Ring puckering of 1,3-oxathiole

Let x measure the puckering of the five-membered ring in 1,3-oxathiole (SMILES C1=CSCO1), as mass-weighted distance from planarity along a relaxed path, in units of 1.4 √u Å. In cm⁻¹, on the whole line,

H = −8.6 d²/dx² + V, V = −708.6x² + 270.6x⁴.

V was fitted to MP2/def2-TZVP energies for |x| ≤ 1.7 (rms error 4 cm⁻¹); the rounded numbers define H. Bound the lowest even and odd levels, E₀ and E₁, and their difference δ. All claims are about this model, not about experiment.

Bounds, including derived ones and any figure marked "at most", are rounded outwards (lower ones down, upper ones up). Widths, ratios and the percentage come from the printed numbers.

V has minima of −463.9 at x = ±1.144, with harmonic quantum 220.8. A tangent to V as a function of x² is an oscillator that lies under it:

V ≈ −465.5 + 1.23792x² + 270.6(x² − 1.3116)².

Dropping the last term gives E₀ ≥ −463, from −465.5 + √(8.6·1.23792). That falls short of the best upper bound below by 99% of the zero-point energy, 106.9. The tangent at x² = 1.33 gives E₁ ≥ −450, from −478.7 + 3√(8.6·11.196).

Bazley and Fox keep part of what was dropped: R² ≥ RPR for any projector P. For that take

V = −3128.136 + 1131.48x² + 270.6(x² − 3.4)².

Its oscillator has states |n⟩ at −3128.136 + 98.6445(2n + 1), and R = x² − 3.4 has ⟨n|R|n⟩ = 0.04359(2n + 1) − 3.4 and ⟨n + 2|R|n⟩ = 0.04359√((n + 1)(n + 2)). The rest of V is 270.6R². With P on the first N states of a given parity, only finitely many levels move. For N = 1, R|0⟩ = −3.356|0⟩ + 0.06165|2⟩, so the even block is

[18.9, −56.0; −56.0, −2633.9],

with lowest eigenvalue at least −2636; the first unmoved even level is −2240. The smaller of the two bounds E₀, and is still below the tangent bound. Upper ends in the table are Ritz values in the same N + 1 states.

N | E₀ | E₁ | δ | width/final δ | time
1 | [−2636, −52] | [−2439, −75] | [−2387, 2561] | 200000 | 8 ms
2 | [−2242, −136] | [−2045, −178] | [−1909, 2064] | 160000 | 8 ms
4 | [−1458, −288] | [−1264, −312] | [−976, 1146] | 84000 | 9 ms
6 | [−688, −350] | [−504, −354] | [−154, 334] | 19000 | 10 ms
8 | [−357.18, −357.02] | [−357.17, −357.02] | [−0.15, 0.16] | 12 | 10 ms
10 | [−357.0562, −357.0481] | [−357.0246, −357.0235] | [0.0235, 0.0327] | 0.37 | 20 ms
12 | [−357.048972, −357.048884] | [−357.023739, −357.023710] | [0.02514, 0.02527] | 0.0052 | 20 ms
14 | [−357.04889139, −357.04889082] | [−357.02371345, −357.02371309] | [0.02517737, 0.02517830] | 3.7×10⁻⁵ | 20 ms

The two brackets separate at N = 10. At N = 6 the lower bound on E₀ is off by at most 340 and the upper one by at most 7.1. The last row also gives E₂ in [−161.42882, −161.42881] and E₃ in [−159.33145, −159.33144]. Since E₀ < V(0) = 0, the ground state of 1,3-oxathiole dips at planarity; the higher eigenvalues of the last row's matrices show that exactly 5 levels lie below the barrier. The splitting is 754.79 to 754.83 MHz. E₃ − E₂ is 83 times δ. The semiclassical estimate 220.8·exp(−7.875)/√(eπ) = 0.0287, with the barrier integral at the harmonic level, is 1.14 times δ.

With the same V and other masses, and R chosen afresh for each:

change | kinetic coefficient | N | E₀ | δ | lower end/0.02517737
D for H throughout | 6.7 | 16 | [−369.183, −369.182] | [0.0054017, 0.0054018] | 0.215
T for H throughout | 5.59 | 16 | [−377.151, −377.150] | [0.0015624, 0.0015626] | 0.0621

Gaps and ratios use the printed bounds unless stated. Intermediate decimals and uncertified values are each rounded from full precision. The final bounds are the row N = 14, and the worked block is the row N = 1.